Order of two Bloch levels at M in a hexagonal lattice with space group P321

A particle in the infinite continuum has H = −∇² + V, with

V = −0.2 C₁ − 0.2 C₂ + 0.1 C₃
C₁ = cos x + cos y + cos(x − y)
C₂ = cos(x − z) + cos(y + z) + cos(x − y + z)
C₃ = sin(2x − y) − sin(x − 2y) − sin(x + y)

The coordinates are the phases bᵢ·r of the cell's reciprocal basis, so ∇² = ∂x² + ∂x∂y + ∂y² + 1.5∂z², with energies in units of ħ²b₁²/2m. Reciprocal vectors G = (h, j, l) have integer entries, and |G|² = h² + hj + j² + 1.5l².

At Bloch vector k = (1/2, 0, 0), sector A is even under (x, y, z) → (−x, −x + y, −z). Sector B is odd under (−x, −x + y, −z). Bound their lowest levels, E_A and E_B, and Δ = E_B − E_A.

Bounds and percentage ranges are rounded outwards (lower limits down, upper ones up), and each term in a sum's upper bound is rounded up. Percentages and bounds on Δ come from the printed numbers.

Term by term V ≥ −(0.2×3 + 0.2×3 + 0.1×3) = −1.5, and subdividing the cell proves V ≥ v = −1.21.

Sector A has symmetrized waves of kinetic energy 0.25, 0.75, 0.75, …, of which eleven are needed.

function | kinetic energy t | mean square
f₁ = cos(x/2) | 0.25 | 1/2
f₂ = cos(x/2 − y) | 0.75 | 1/2
f₃ = cos(3x/2 − y) + cos(x/2 + y) | 1.75 | 1
f₄ = sin(3x/2 − y) − sin(x/2 + y) | 1.75 | 1
f₅ = cos(x/2 − z) | 1.75 | 1/2
f₆ = cos(3x/2) | 2.25 | 1/2
f₇ = cos(x/2 − y) cos z | 2.25 | 1/4
f₈ = cos(3x/2 − y + z) + cos(x/2 + y + z) | 3.25 | 1
f₉ = sin(3x/2 − 2y) + sin(x/2 − 2y) | 3.25 | 1
f₁₀ = cos(3x/2 − z) | 3.75 | 1/2
f₁₁ = sin(5x/2 − y) − sin(3x/2 + y) | 4.75 | 1

C₁f₁ = (1/2) f₁ + f₂ + (1/2) f₃ + (1/2) f₆
C₂f₁ = (1/2) f₅ + f₇ + (1/2) f₈ + (1/2) f₁₀
C₃f₁ = (1/2) f₄ − (1/2) f₉ + (1/2) f₁₁
Vf₁ = −0.1 f₁ − 0.2 f₂ − 0.1 f₃ + 0.05 f₄ − 0.1 f₅ − 0.1 f₆ − 0.2 f₇ − 0.1 f₈ − 0.05 f₉ − 0.1 f₁₀ + 0.05 f₁₁

So f₁ has energy θ = 0.25 − 0.1 = 0.15, and squared couplings (after normalization) w₂ = 0.2² = 0.04, w₃ = 0.1²×2 = 0.02, w₄ = 0.05²×2 = 0.005, w₅ = 0.1² = 0.01, w₆ = 0.1² = 0.01, w₇ = 0.2²/2 = 0.02, w₈ = 0.1²×2 = 0.02, w₉ = 0.05²×2 = 0.005, w₁₀ = 0.1² = 0.01 and w₁₁ = 0.05²×2 = 0.005. W = V − v is nonnegative with mean 1.11 in f₁, so Cauchy–Schwarz gives W ≥ |Wf₁⟩⟨Wf₁|/⟨f₁, Wf₁⟩ (Aronszajn). This rank-one term lifts the lowest level of −∇² + v from −0.96 to at least E, for any E between that and the next level, −0.46, at which Σ w/(t + v − E) ≤ 1.11²/(E + 0.96) − 1.11. At E = −0.49 the left side is 0.04/0.03 + 0.035/1.03 + 0.03/1.53 + 0.025/2.53 + 0.01/3.03 + 0.005/4.03 ≤ 1.334 + 0.034 + 0.020 + 0.010 + 0.004 + 0.002 = 1.404 and the right is at least 1.511, so E_A ≥ −0.49. V averages 0 in f₂, so f₁ + u f₂ has energy (0.15 − 0.4 u + 0.75 u²)/(1 + u²), and u = 0.3 gives E_A ≤ 0.09.

Sector B starts at t = 0.25, 1.75, 1.75, …, of which ten are needed.

function | t | mean square
g₁ = sin(x/2) | 0.25 | 1/2
g₂ = cos(3x/2 − y) − cos(x/2 + y) | 1.75 | 1
g₃ = sin(3x/2 − y) + sin(x/2 + y) | 1.75 | 1
g₄ = sin(x/2 − z) | 1.75 | 1/2
g₅ = sin(3x/2) | 2.25 | 1/2
g₆ = cos(x/2 − y) sin z | 2.25 | 1/4
g₇ = sin(3x/2 − y + z) + sin(x/2 + y + z) | 3.25 | 1
g₈ = cos(3x/2 − 2y) − cos(x/2 − 2y) | 3.25 | 1
g₉ = sin(3x/2 − z) | 3.75 | 1/2
g₁₀ = cos(5x/2 − y) − cos(3x/2 + y) | 4.75 | 1

C₁g₁ = −(1/2) g₁ + (1/2) g₃ + (1/2) g₅
C₂g₁ = −(1/2) g₄ − g₆ + (1/2) g₇ + (1/2) g₉
C₃g₁ = (1/2) g₂ + (1/2) g₈ − (1/2) g₁₀
Vg₁ = 0.1 g₁ + 0.05 g₂ − 0.1 g₃ + 0.1 g₄ − 0.1 g₅ + 0.2 g₆ − 0.1 g₇ + 0.05 g₈ − 0.1 g₉ − 0.05 g₁₀

Here θ = 0.25 + 0.1 = 0.35, and w₂ = 0.05²×2 = 0.005, w₃ = 0.1²×2 = 0.02, w₄ = 0.1² = 0.01, w₅ = 0.1² = 0.01, w₆ = 0.2²/2 = 0.02, w₇ = 0.1²×2 = 0.02, w₈ = 0.05²×2 = 0.005, w₉ = 0.1² = 0.01 and w₁₀ = 0.05²×2 = 0.005. Now W has mean 1.31, and E = 0.2 lies between −0.96 and 0.54. The sum is 0.035/0.34 + 0.03/0.84 + 0.025/1.84 + 0.01/2.34 + 0.005/3.34 ≤ 0.103 + 0.036 + 0.014 + 0.005 + 0.002 = 0.160, against 1.31²/1.16 − 1.31 ≥ 0.169, so E_B ≥ 0.2. V averages 0 in g₃, so g₁ + u g₃ has energy (0.35 − 0.4 u + 3.5 u²)/(1 + 2 u²), and u = 0.071 gives E_B ≤ 0.34.

So far 0.11 ≤ Δ ≤ 0.83, which already puts A lower. Now let P project on a sector's n functions of least kinetic energy, listed above or not. Ritz's upper bound ignores the rest. Schur's lower bound keeps the couplings to them, but lowers V to −1.21 among them. Aronszajn's lowers W = V + 1.21 ≥ 0 to WP(PWP)⁻¹PW, and also bounds the second level, which Temple's inequality needs.

sector | n | Ritz (upper) | Schur | Aronszajn | Temple | (upper − best lower)/splitting | time
A | 1 | 0.15 | −0.53 | −0.49 | no bound | 233% | 5 ms
A | 3 | 0.09 | −0.04 | −0.03 | −0.25 | 44% | 5 ms
A | 7 | 0.059 | −0.001 | 0.006 | −0.088 | 19% | 5 ms
A | 16 | 0.0305 | 0.0227 | 0.0230 | −0.0060 | 2.7% | 6 ms
A | 41 | 0.02496 | 0.02483 | 0.02483 | 0.02361 | 0.047% | 12 ms
A | 92 | 0.02484719 | 0.02484663 | 0.02484663 | 0.02483587 | 0.00020% | 28 ms
B | 1 | 0.35 | 0.19 | 0.20 | −0.21 | 55% | 5 ms
B | 5 | 0.327 | 0.269 | 0.272 | 0.226 | 20% | 5 ms
B | 14 | 0.3041 | 0.2981 | 0.2982 | 0.2912 | 2.1% | 7 ms
B | 31 | 0.30009 | 0.29992 | 0.29993 | 0.29928 | 0.058% | 9 ms
B | 71 | 0.2999604 | 0.2999556 | 0.2999557 | 0.2999216 | 0.0017% | 20 ms

Hence 0.27510851 ≤ Δ ≤ 0.27511377, and A is lower. Among all the levels at this k (uncertified), E_A is band 1 and E_B is band 2.

First-order perturbation theory gives Δ = 0.2. Second order gives 0.15 − 0.04/0.5 − 0.035/1.5 − 0.03/2 − 0.025/3 − 0.01/3.5 − 0.005/4.5 ≈ 0.019365 for A, which is provably too low, by about 2.0% of |Δ|. For B it gives 0.35 − 0.035/1.5 − 0.03/2 − 0.025/3 − 0.01/3.5 − 0.005/4.5 ≈ 0.299365, which is provably too low, by 0.21% to 0.22% of |Δ|.

Against E_B ≈ 0.29996, at n = 14 the Ritz value, 0.30404, is 0.00408 too high and the Schur bound, 0.29810, is 0.00186 too low. The omitted part of the state has mean kinetic energy 4.1 and mean potential −0.1 (uncertified), where the bound assumes −1.21. Giving every omitted function the least of their kinetic energies, 3.75, makes the Schur bound 0.29705, which multiplies its error by 1.6. Using the floor −1.5 instead makes the Schur bound 0.29731, which multiplies its error by 1.4.